The muonic ion pμμ with rounded masses: bounding the angular correlation from both sides by a moment bootstrap

Particles 1, 2 and 3 move with masses 1, 1 and 9 and charges −1, −1 and 1, and their centre of mass is at rest. The distances of 1 and 2 from 3 are a and b, and from each other u. Throughout, ∇² stands for Σ∇ᵢ²/mᵢ and ∇f·∇g for Σ∇ᵢf·∇ᵢg/mᵢ, summed over the moving particles. E is the ground-state energy. In units with ħ = 1, in which the Coulomb energy of unit charges at unit distance is 1,
  H = −∇²/2 + V, with V = −1/a − 1/b + 1/u.
Take it as known from a trial state that E ≤ −0.47252. The trial state's other means are not bounds, however. The task is to bound the angular correlation in the exact state, without a basis set.

Use Hylleraas's coordinates s = a + b, t = a − b and u. Let p = ab, and let c = (a² + b² − u²)/(2ab) be the cosine of the angle at 3. So V = 1/u − s/p, and the configurations are |t| ≤ u ≤ s. The lowest state is unique and has no nodes, so it is a function of s, t and u that is even in t. With Δ = ∇²,
  |∇s|² = 20/9 + 2c/9, |∇t|² = 20/9 − 2c/9, |∇u|² = 2, ∇s·∇t = 0, ∇s·∇u = s(1 − c)/u, ∇t·∇u = t(1 + c)/u, Δs = 20s/(9p), Δt = −20t/(9p), Δu = 4/u.
The quantity to bound is the mean of O = c. In the trial state, which comes from a large variational calculation, this mean is about −0.078 (computed).

Let ψ be the lowest state, ⟨X⟩ the mean of X with weight |ψ|², and g = ∇ ln ψ. For any function f, ⟨f(H − E)⟩ = 0, which after integrating by parts reads
  ⟨f|g|²/2 + f(V − E) − Δf/4⟩ = 0.
For any vector field Y, integrating by parts gives
  ⟨Y·g + div Y/2⟩ = 0,
where div(h∇v) = ∇h·∇v + hΔv. Here Y and ∇f must stay bounded near the charges, have no jumps, and grow at most like a power, so that no boundary term is left. The bootstrap keeps a few of these identities, forgets that they come from a wave function, and allows any probability distribution of the configuration and of g that satisfies them. The bound is the most extreme mean of any allowed distribution. An identity that this distribution already satisfies can't improve it alone. One that it violates may not either, if other distributions tie with it. To prove a bound, add the identities with multipliers, so that f and Y become sums, and κ multiplies the virial theorem, ⟨|g|²/2 − V′/2⟩ = 0, where V′ is the derivative of V with respect to a dilation, which multiplies each term by its degree in length. Completing the square in g gives
  ⟨f(V − E) − κV′/2 − Δf/4 + div Y/2 − |Y|²/(2(f + κ))⟩ ≤ 0, provided that f ≥ 0 and f + κ ≥ 0.
As f ≥ 0, this stays true with E raised to −0.47252. Call the function in these brackets U. Then if O + U ≥ C everywhere, ⟨O⟩ ≥ C, and if O − U ≤ C everywhere, ⟨O⟩ ≤ C. “Proved” means that this was verified rigorously for all configurations by Bernstein subdivision. Proved bounds are rounded outwards. Limits are for ε → 0⁺, and a vanishing probability can still add to a mean that is large there. The distributions are rounded, so they meet even the kept identities only to within about 3% of their terms.

Each round scans a list of 25 simple identities for single additions, taking each f with its matching Y. It also looks for groups, by adding all the identities up to some degree and, if they gain, dropping the least useful in turn. It sets aside additions that gain too little, are numerically doubtful, or would bring more than 8 new identities or 18 in all. Of the rest it keeps the one with the largest estimate of ln(old gap/new gap)/(n + 1), even if another has a better bound. Here n is the number of identities added, and the gap is to the trial state's mean of O. Any other additions shown are picked afterwards, and only if their bounds are worse and don't nearly tie. The tests on the distributions also come afterwards, and play no part in the choice.

First the lower bound. Start with (1) and (2):
  (1) f = 1: ⟨|g|²⟩/2 + ⟨1/u⟩ − ⟨s/p⟩ − E = 0.
  (2) Y = ∇s: ⟨∇s·g⟩ + 10⟨s/p⟩/9 = 0.
These alone give nothing beyond the range of O itself (computed).

Round 1. Some of the candidate identities:
  (3) f = u: ⟨u|g|²⟩/2 − ⟨1/u⟩ + 1 − ⟨su/p⟩ − E⟨u⟩ = 0.
  (4) Y = u∇s: ⟨u∇s·g⟩ + ⟨s(1 − c)/u⟩/2 + 10⟨su/p⟩/9 = 0.
  (5) The virial theorem, from ⟨[H, G]⟩ = 0 for the generator G of dilations: ⟨|g|²⟩/2 + ⟨1/u⟩/2 − ⟨s/p⟩/2 = 0.
  (6) Y = ∇u: ⟨∇u·g⟩ + 2⟨1/u⟩ = 0.
Adding identities to those kept so far would give (computed):
  (3) and (4): no gain (meaning under about 1% of what is left to gain)
  (5): no gain
  (6): ⟨O⟩ ≥ −0.42
Keep (6). With f = 1.888 and Y = 1.7∇s − 0.92∇u, ⟨O⟩ ≥ −0.44 is proved.
One more round was tried, but did not end in a better proved bound.

Now the upper bound. Start with (1) and (2).
These alone give nothing beyond the range of O itself (computed).

Round 1. Some of the candidate identities:
  (7) Y = t∇t: ⟨t∇t·g⟩ + ⟨10 − c⟩/9 − 10⟨t²/p⟩/9 = 0.
  (8) f = s: ⟨s|g|²⟩/2 + ⟨s/u⟩ − 5⟨s/p⟩/9 − ⟨s²/p⟩ − E⟨s⟩ = 0.
  (9) Y = s∇s: ⟨s∇s·g⟩ + ⟨10 + c⟩/9 + 10⟨s²/p⟩/9 = 0.
Adding identities to those kept so far would give (computed):
  (6): no gain
  (3), (6), (7), (8) and (9): ⟨O⟩ ≤ 0.47
  (8) and (9): no gain
  (3) and (4): no gain
Keep (3), (6), (7), (8) and (9). Leaving one of them out would give, for example (computed):
  (3), (6), (7) and (8) alone: no gain
  (3), (6), (8) and (9) alone: no gain
With f = 0.46 + 0.41s + 0.2u and Y = (0.7 + 0.25s)∇s − 0.3t∇t + 0.7∇u, ⟨O⟩ ≤ 0.49 is proved.
The allowed distribution with the largest ⟨O⟩ is about this one (computed), which no wave function has:
  probability 0.42 at s = 3.1, t = 0.1, u = 2.1 (85° apart as seen from 3), with g = −0.686∇s + 0.014∇t − 0.325∇u
  probability 0.4 at s = 6.54, t = 5.29, u = 5.29 (in line on the same side of 3), with g = −0.556∇s + 0.378∇t − 0.17∇u
  probability 0.18 at s = 3.39, t = 1.53, u = 2.45 (78° apart as seen from 3), with g = −0.661∇s + 0.2∇t − 0.299∇u
  probability 1.3ε² at s = 1/ε² + 1/ε, t = 1/ε², u = 1/ε² + 1/ε (both far away, in line on opposite sides of 3), with g = −0.41∇s + 0.492∇t
  probability 0.6ε² at s = 1/ε² + 1/ε, t = 0, u = 1/ε (both far away, in the same direction from 3), with g = −0.61∇s

Round 2. Some of the candidate identities, tested on this distribution with E = −0.47252:
  (10) f = u²: ⟨u²|g|²⟩/2 − 3 + ⟨u⟩ − ⟨su²/p⟩ − E⟨u²⟩ = 0.
    Here the left side tends to +∞.
  (11) Y = u²∇s: ⟨u²∇s·g⟩ + ⟨s(1 − c)⟩ + 10⟨su²/p⟩/9 = 0.
    Here the left side tends to −∞.
  (12) f = t²: ⟨t²|g|²⟩/2 + ⟨c − 10⟩/9 + ⟨t²/u⟩ + 10⟨t²/p⟩/9 − ⟨st²/p⟩ − E⟨t²⟩ = 0.
    Here the left side tends to +∞.
  (13) f = su: ⟨su|g|²⟩/2 + ⟨s(c − 3)/u⟩/2 + ⟨s⟩ − 5⟨su/p⟩/9 − ⟨s²u/p⟩ − E⟨su⟩ = 0.
    Here the left side tends to +∞.
  (14) Y = su∇s: ⟨su∇s·g⟩ + ⟨s²(1 − c)/u⟩/2 + ⟨u(10 + c)⟩/9 + 10⟨s²u/p⟩/9 = 0.
    Here the left side tends to −∞.
  (5) as above.
    Here the left side is 0.705 + 0.175 − 0.758 ≈ 0.122.
  (15) Y = st∇t: ⟨st∇t·g⟩ + ⟨s(10 − c)⟩/9 − 10⟨st²/p⟩/9 = 0.
    Here the left side tends to +∞.
  (4) as above.
    Here the left side is −6.49 + 0.38 + 6.15 ≈ 0.04.
  (16) Y = u∇u: ⟨u∇u·g⟩ + 3 = 0.
    Here the left side is −2.10 + 3.00 ≈ 0.90.
Adding identities to those kept so far would give (computed):
  (4): no gain
  (5): ⟨O⟩ ≤ 0.44
  (5), (10), (11), (12), (13), (14) and (15): ⟨O⟩ ≤ 0.21
  (16): ⟨O⟩ ≤ 0.46
Keep (5), (10), (11), (12), (13), (14) and (15). Leaving one of them out would give, for example (computed):
  (5), (10), (11), (12), (13) and (14) alone: ⟨O⟩ ≤ 0.39
  (10), (11), (12), (13), (14) and (15) alone: ⟨O⟩ ≤ 0.28
With f = 0.004 + 0.455s + 0.28u + 0.396su + 0.044t² − 0.307u², Y = (0.82 + 0.5s + 0.24su − 0.18u²)∇s + (−0.33t − 0.06st)∇t + 0.284∇u and κ = 1.3, ⟨O⟩ ≤ 0.22 is proved.

Round 3. Some of the candidate identities:
  (17) Y = u²∇u: ⟨u²∇u·g⟩ + 4⟨u⟩ = 0.
  (18) Y = t²∇u: ⟨t²∇u·g⟩ + ⟨t²(3 + c)/u⟩ = 0.
  (19) Y = s∇u: ⟨s∇u·g⟩ + ⟨s(5 − c)/u⟩/2 = 0.
Adding identities to those kept so far would give (computed):
  (16): ⟨O⟩ ≤ 0.187
  (19): ⟨O⟩ ≤ 0.192
  (16), (17) and (18): ⟨O⟩ ≤ 0.130
Keep (16), (17) and (18). Leaving one of them out would give, for example (computed):
  (16) and (17) alone: ⟨O⟩ ≤ 0.169
  (16) and (18) alone: ⟨O⟩ ≤ 0.178
With f = 0.076 + 0.542s + 0.412u + 0.505su + 0.079t² − 0.4196u², Y = (1.29 + 0.6s + 0.307su − 0.229u²)∇s + (−0.43t − 0.07st)∇t + (−0.33 + 0.12u + 0.02t² − 0.023u²)∇u and κ = 2, ⟨O⟩ ≤ 0.14 is proved.
One more round was tried, but did not end in a better proved bound.

Together, −0.44 ≤ ⟨O⟩ ≤ 0.14.